A two-dimensional donor in a disc with a magnetic field, a flux line and a Robin wall: local-energy bounds

In effective atomic units, H = ½(−i∇ + A)² − 1/r acts in the 2D continuum region r < 0.5, with ∂ψ/∂r = −½ψ at r = 0.5. The vector potential A_φ = 8r + 0.25/r describes a uniform field B = 16 and a line of 0.25 flux quanta at the centre. States go as e^(imφ). The wave function is regular at r = 0. Bound E, the lowest level with m = 0, from both sides. Levels are counted within that sector.

Bounds are rounded outwards (lower ones down, upper ones up). Gaps come from the printed numbers.

Here ½(m/r + A_φ)² = 0.03125/r² + 2 + 32r², so the kinetic energy has angular momentum 1/4.

Put r = ½x and write the radial function as r^(1/4) f(x). On 0 < x < 1,
  Hf = [−2x f″ − 3f′ − (2 − 2x − 8x³)f]/x.
The boundary condition is f′(1) = −½f(1). If f > 0 inside, E lies between the extremes of the local energy e = Hf/f (Barta). For e to stay finite, f needs f′(0) = −(2/3)f(0) (the cusp).

For f = a₀ + a₁x + a₂x² that means 2a₀ + 3a₁ = 0 and a₀ + 3a₁ + 5a₂ = 0, so f = 15 − 10x + 3x². Then e = (20 − 26x + 126x² − 80x³ + 24x⁴)/(15 − 10x + 3x²), which is least near x = 0.06 and greatest at x = 1, so 1.30 ≤ E ≤ 8.

Degree 3 allows:
  f = 9 − 6x − x² + 2x³,
  f′ = −6 − 2x + 6x²,
  f″ = −2 + 12x,
  x·Hf = 40x − 52x² + 66x³ − 44x⁴ − 8x⁵ + 16x⁶,
  e = (40 − 52x + 66x² − 44x³ − 8x⁴ + 16x⁵)/(9 − 6x − x² + 2x³).
Expand both polynomials in x^j(1 − x)^(5 − j):
j | numerator | denominator | ratio
0 | 40 | 9 | 4.444
1 | 148 | 39 | 3.795
2 | 258 | 65 | 3.969
3 | 242 | 53 | 4.566
4 | 94 | 22 | 4.273
5 | 18 | 4 | 4.500
The denominators are positive, so f has no other zero and e is a weighted mean of the ratios. Rows 1 and 3, rounded outwards, prove 3.794 ≤ E ≤ 4.567. Subdivision sharpens that to 4.065 ≤ E ≤ 4.500, with e least near x = 0.30.

Degree 8 does better:
  f = 852 − 568x − 80x² + 69x³ + 190x⁴ − 89x⁵ − 21x⁶ + 23x⁷ − 2x⁸,
  f′ = −568 − 160x + 207x² + 760x³ − 445x⁴ − 126x⁵ + 161x⁶ − 16x⁷,
  f″ = −160 + 414x + 2280x² − 1780x³ − 630x⁴ + 966x⁵ − 112x⁶,
  x·Hf = 3640x − 2425x² − 322x³ + 109x⁴ + 1556x⁵ − 1999x⁶ + 1704x⁷ − 662x⁸ − 172x⁹ + 184x¹⁰ − 16x¹¹,
  e = (3640 − 2425x − 322x² + 109x³ + 1556x⁴ − 1999x⁵ + 1704x⁶ − 662x⁷ − 172x⁸ + 184x⁹ − 16x¹⁰)/(852 − 568x − 80x² + 69x³ + 190x⁴ − 89x⁵ − 21x⁶ + 23x⁷ − 2x⁸).
Expand both polynomials in x^j(1 − x)^(10 − j):
j | numerator | denominator | ratio
0 | 3640 | 852 | 4.27230
1 | 33975 | 7952 | 4.27251
2 | 141653 | 33148 | 4.27335
3 | 347033 | 81221 | 4.27270
4 | 554003 | 129641 | 4.27336
5 | 603324 | 141156 | 4.27416
6 | 455174 | 106551 | 4.27189
7 | 236167 | 55312 | 4.26972
8 | 81189 | 19002 | 4.27266
9 | 16773 | 3927 | 4.27120
10 | 1597 | 374 | 4.27005
Rows 7 and 5, rounded outwards, prove 4.26972 ≤ E ≤ 4.27417. Subdivision sharpens that to 4.27005 ≤ E ≤ 4.27307, with e least at x = 1.

The next level in the sector is Δ ≈ 30.8 higher. Polynomials fitted to flatten e about a numerical solution's energy, checked exactly, give:
degree | lower | upper | gap/Δ | seconds
4 | 4.13 | 4.43 | 0.0097 | 0.007
6 | 4.266 | 4.278 | 3.9e-4 | 0.01
8 | 4.27194 | 4.27205 | 3.6e-6 | 0.01
10 | 4.2719929 | 4.2719956 | 8.8e-8 | 0.02

At E ≈ 4.272 the eigenfunction's series begins 1 − 0.667x − 0.0939x² + 0.0811x³ + 0.224x⁴ − 0.108x⁵, and f/852 begins 1 − 0.667x − 0.0939x² + 0.0810x³ + 0.223x⁴ − 0.104x⁵. The printed f of degree 8 has ⟨r⟩ ≈ 0.3123, against 0.3123 for the eigenfunction (both uncertified). Its bounds are 9.8e-5 Δ apart, while its mean energy agrees with E to 1e-8 Δ.

Local-energy bounds on the lowest level at five values of m:
m | lower | upper
1 | 22.742 | 22.743
0 | 4.271 | 4.272
−1 | 1.189 | 1.190
−2 | 5.288 | 5.289
−3 | 13.623 | 13.624
So E lies above the lowest level of m = −1, and below every level of m = 1, −2 and −3.